Free energy of a mixed-spin Heisenberg cluster of four sites

Quantum spins a, b, c of size 1 and d of size 5/2 have H = ΣJ S·S′ = a·d + b·d + c·d. With ħ and Boltzmann's constant 1, bound F = −T ln Z at T = 2.

Bounds are rounded outwards (lower ones down, upper ones up), and the gaps between them come from the printed numbers.

There are 3³ × 6 = 162 states. With X = S(S + 1) = 2 and 35/4, the means mₙ of Hⁿ over them are m₁ = 0, m₂ = ΣJ²XX′/3 = (3×2×(35/4))/3 = 35/2 and, with no triangles, m₃ = −ΣJ³XX′/6 = −(3×2×(35/4))/6 = −35/4. Exact integer traces give the next ones as 17815/24, −18935/16, 12387725/288, −76539295/576.

Adding angular momenta, d·(a + b + c) ≥ −10, so H ≥ −10. Parallel spins give the ceiling 15/2.

Z/162 is the mean over the spectrum of φ(x) = exp(−(1/2)x), whose derivatives alternate in sign. A Gauss, Radau or Lobatto rule replaces the spectrum by a few weighted nodes with the same first K moments. It fixes none, one or both of those two ends as nodes, and the others are the roots of an orthogonal polynomial. By Hermite's remainder it overestimates Z if it has a node at −10, and otherwise underestimates it.
K = 2: Radau gives (7/47) φ(−10) + (40/47) φ(7/4) ≈ 22.104 + 0.355, so F ≥ −16.399.
   Radau gives (45/59) φ(−7/3) + (14/59) φ(15/2) ≈ 2.449 + 0.006, so F ≤ −11.971.
K = 3: Lobatto gives (17/216) φ(−10) + 0.7551 φ(−14/23) + (62/373) φ(15/2) ≈ 11.68 + 1.02 + 0.004, so F ≥ −15.260.
   Gauss, from the roots of 2x² + x − 35, gives 0.4702 φ((−1 − √281)/4) + 0.5298 φ((−1 + √281)/4) ≈ 4.331 + 0.074, so F ≤ −13.140.
K = 4: Radau, from the roots of 186x² − 499x − 2219, gives (148/3053) φ(−10) + 0.582581 φ(−2.36393) + 0.3689 φ(5.047) ≈ 7.1946 + 1.8997 + 0.0296, so F ≥ −14.597.
   Radau, from the roots of 102x² + 495x − 749, gives 0.26939 φ(−6.0639) + 0.6115 φ(1.211) + (148/1243) φ(15/2) ≈ 5.5865 + 0.3338 + 0.0028, so F ≤ −13.732.
K = 5: Lobatto, from the roots of 27006x² + 45807x − 250201, gives 0.03163 φ(−10) + 0.3853 φ(−4.008) + 0.4842 φ(2.312) + 0.09885 φ(15/2) ≈ 4.694 + 2.858 + 0.152 + 0.002, so F ≥ −14.260.
   Gauss, from the roots of 222x³ + 339x² − 9247x − 3990, gives 0.17298 φ(−7.0636) + 0.5806 φ(−0.4267) + 0.2464 φ(5.963) ≈ 5.913 + 0.719 + 0.012, so F ≤ −13.962.
K = 6: Radau, from the roots of x³ − 2.65164x² − 30.4426x + 31.8790, gives 0.02506 φ(−10) + 0.28844 φ(−4.8960) + 0.5101 φ(0.9934) + 0.1764 φ(6.554) ≈ 3.719 + 3.336 + 0.310 + 0.007, so F ≥ −14.171.
   Radau, from the roots of x³ + 7.324x² − 13.52x − 60.54, gives 0.097688 φ(−8.0697) + 0.4386 φ(−2.391) + 0.3761 φ(3.137) + 0.08763 φ(15/2) ≈ 5.523 + 1.450 + 0.078 + 0.002, so F ≤ −14.082.

Twenty traces took <0.01 s. Gaps are relative to −T ln 162 − F, which is 3.95 at the last row's midpoint, and K = 11 is skipped.
K | F ≥ | F ≤ | gap
6 | −14.171 | −14.082 | 2.3%
7 | −14.133 | −14.109 | 0.61%
8 | −14.1266 | −14.1214 | 0.13%
9 | −14.1243 | −14.1231 | 0.030%
10 | −14.12404 | −14.12386 | 0.0046%
12 | −14.1239375 | −14.1239343 | 8.1×10⁻⁵%
For the lower bound at K = 6, the bond-by-bond floor −21/2 gives −14.190.

Lieb's coherent-state bounds put Z/162 between those of classical spins of lengths S and S + 1. On this tree they are products of sinh(u)/u over bonds, where u is |J|/T times the two lengths. The shorter spins have u = 5/4 (×3) and the longer ones 7/2 (×3), so −19.50 ≤ F ≤ −11.66.

The susceptibility has χT = tr M²e^(−H/T)/Z, with M = ΣSᶻ. The same rules bound that trace, on the spectrum weighted by M², and it is divided by the opposite bound on Z. The mean of M² over all states is ΣX/3 = 59/12, that of M²H is (2/9)ΣJXX′ = 35/3, and higher powers of H give 6895/72, 7105/16, 3381035/864, 36569855/1728. With K = 12:
T | F ≥ | F ≤ | χT ≥ | χT ≤
8 | −41.803 | −41.802 | 3.570 | 3.571
4 | −22.515 | −22.514 | 2.537 | 2.538
2 | −14.124 | −14.123 | 1.378 | 1.379
1 | −11.203 | −11.201 | 0.655 | 0.659
1/2 | −10.41 | −10.37 | 0.30 | 0.39